Proving the ground-state spin of a seven-site cluster with 11 bonds as a hopping varies

The seven sites have one orbital each, and the 11 bonds are 1–2–3–4–5, 6–7, 1–4, 1–5, 2–4, 2–5, 3–6 and 3–7. The Hamiltonian is H = −t Σ hᵢⱼ + U Σ nᵢ↑nᵢ↓ + V Σ (nᵢ − 1)(nⱼ − 1), where hᵢⱼ = Σσ (c†ᵢσ cⱼσ + h.c.) hops along a bond. Here t = −1, U = 4 and V = 1.5 on the bonds, so energies are in units of |t|.

Let H(λ) be this Hamiltonian with the hopping on 6–7 multiplied by λ. E(S) is the finite model's lowest energy with six electrons and total spin S. Which spin is lowest at each point of 0.6 ≤ λ ≤ 1.6?

Lower bounds are rounded down, intervals where the spin is proved are rounded inwards, and those that contain a crossing outwards. Percentages come from the printed intervals.

Values on a grid prove nothing in between, but each E is a minimum of functions linear in λ, and so is concave. It therefore lies above the chord through any two lower bounds, between their points, and below the straight line ⟨H(λ)⟩ of any one trial state, whose slope is that state's hopping energy on the scaled bonds per unit λ. The lower bounds below come from verified Cholesky factorizations (the numbers of multiplets are 490 for S = 0, 588 for S = 1 and 140 for S = 2; 1.0 s in all), and the lines from the lowest state at each point, rounded upwards.

λ | E(0) ≥ | line above E(0) | E(1) ≥ | line above E(1) | E(2) ≥ | line above E(2) | other spins ≥
0.6 | −5.7326 | −5.388 − 0.5742λ | −5.7123 | −5.4644 − 0.413λ | −5.7932 | −5.5771 − 0.36λ | −3.4056
0.88 | −5.9009 | −5.3494 − 0.6265λ | −5.8438 | −5.2809 − 0.6395λ | −5.9022 | −5.5339 − 0.4184λ | −3.4165
1 | −5.9773 | −5.3299 − 0.6473λ | −5.9219 | −5.2609 − 0.6608λ | −5.9539 | −5.5102 − 0.4436λ | −3.4220
1.1 | −6.0429 | −5.3125 − 0.6639λ | −6.0415 | −4.2658 − 1.6141λ | −5.9993 | −5.4882 − 0.4646λ | −3.4271
1.103 | −6.0449 | −5.312 − 0.6643λ | −6.0463 | −4.2636 − 1.6161λ | −6.0007 | −5.4875 − 0.4652λ | −3.4273
1.2 | −6.1659 | −4.1749 − 1.659λ | −6.2059 | −4.1996 − 1.6718λ | −6.0469 | −5.4642 − 0.4854λ | −3.4327
1.6 | −6.8628 | −3.9787 − 1.8024λ | −6.9044 | −4.0219 − 1.8014λ | −6.2573 | −5.3518 − 0.5658λ | −3.4622

The lines above E(1) from λ = 1.2 and 1.6 meet at λ ≈ 1.37114, at a height of −6.4919. The nearest rival chord, under E(0), is at −6.4641 there and clears both ends too, so S = 1 on that whole interval. Between λ = 0.88 and 1, the chord under E(0) minus the line −5.5339 − 0.4184λ above E(2) goes from 0.001192 to −0.0250, which gives S = 2 from 0.88 up to 0.8854. Between λ = 1 and 0.88, the chord under E(2) minus the line −5.3299 − 0.6473λ above E(0) goes from 0.0233 to −0.002676, which gives S = 0 from 1 down to 0.893. Between λ = 1.2 and 1.103, the chord under E(0) minus the line −4.1996 − 1.6718λ above E(1) goes from 0.03986 to −0.0013046, which gives S = 1 from 1.2 down to 1.107. The points were chosen one at a time, each near the middle of a long stretch that was still open. Using every interval's chords and the lines from its two ends, they decide this much:

point added | proved | share of the range left open
0.6 and 1.6 | S = 2 on (0.6, 0.67); S = 1 on (1.54, 1.6) | 87%
1 | S = 2 on (0.6, 0.86); S = 0 on (0.91, 1.05); S = 1 on (1.48, 1.6) | 48%
1.2 | S = 2 on (0.6, 0.86); S = 0 on (0.91, 1.07); S = 1 on (1.15, 1.6) | 13%
1.1 | S = 2 on (0.6, 0.86); S = 0 on (0.906, 1.101); S = 1 on (1.105, 1.6) | 5.0%
0.88 | S = 2 on (0.6, 0.8854); S = 0 on (0.8876, 1.1013); S = 1 on (1.1042, 1.6) | 0.51%
1.103 | S = 2 on (0.6, 0.8854); S = 0 on (0.8876, 1.1013); S = 1 on (1.1017, 1.6) | 0.26%

The quintet and the singlet cross somewhere in 0.8854 ≤ λ ≤ 0.8876. At λ = 0.88 their lines' slopes are −0.4184 and −0.6265, so raising λ favours the singlet. The singlet and the triplet cross somewhere in 1.1013 ≤ λ ≤ 1.1017. At λ = 1.103 their lines' slopes are −0.6643 and −1.6161, so raising λ favours the triplet.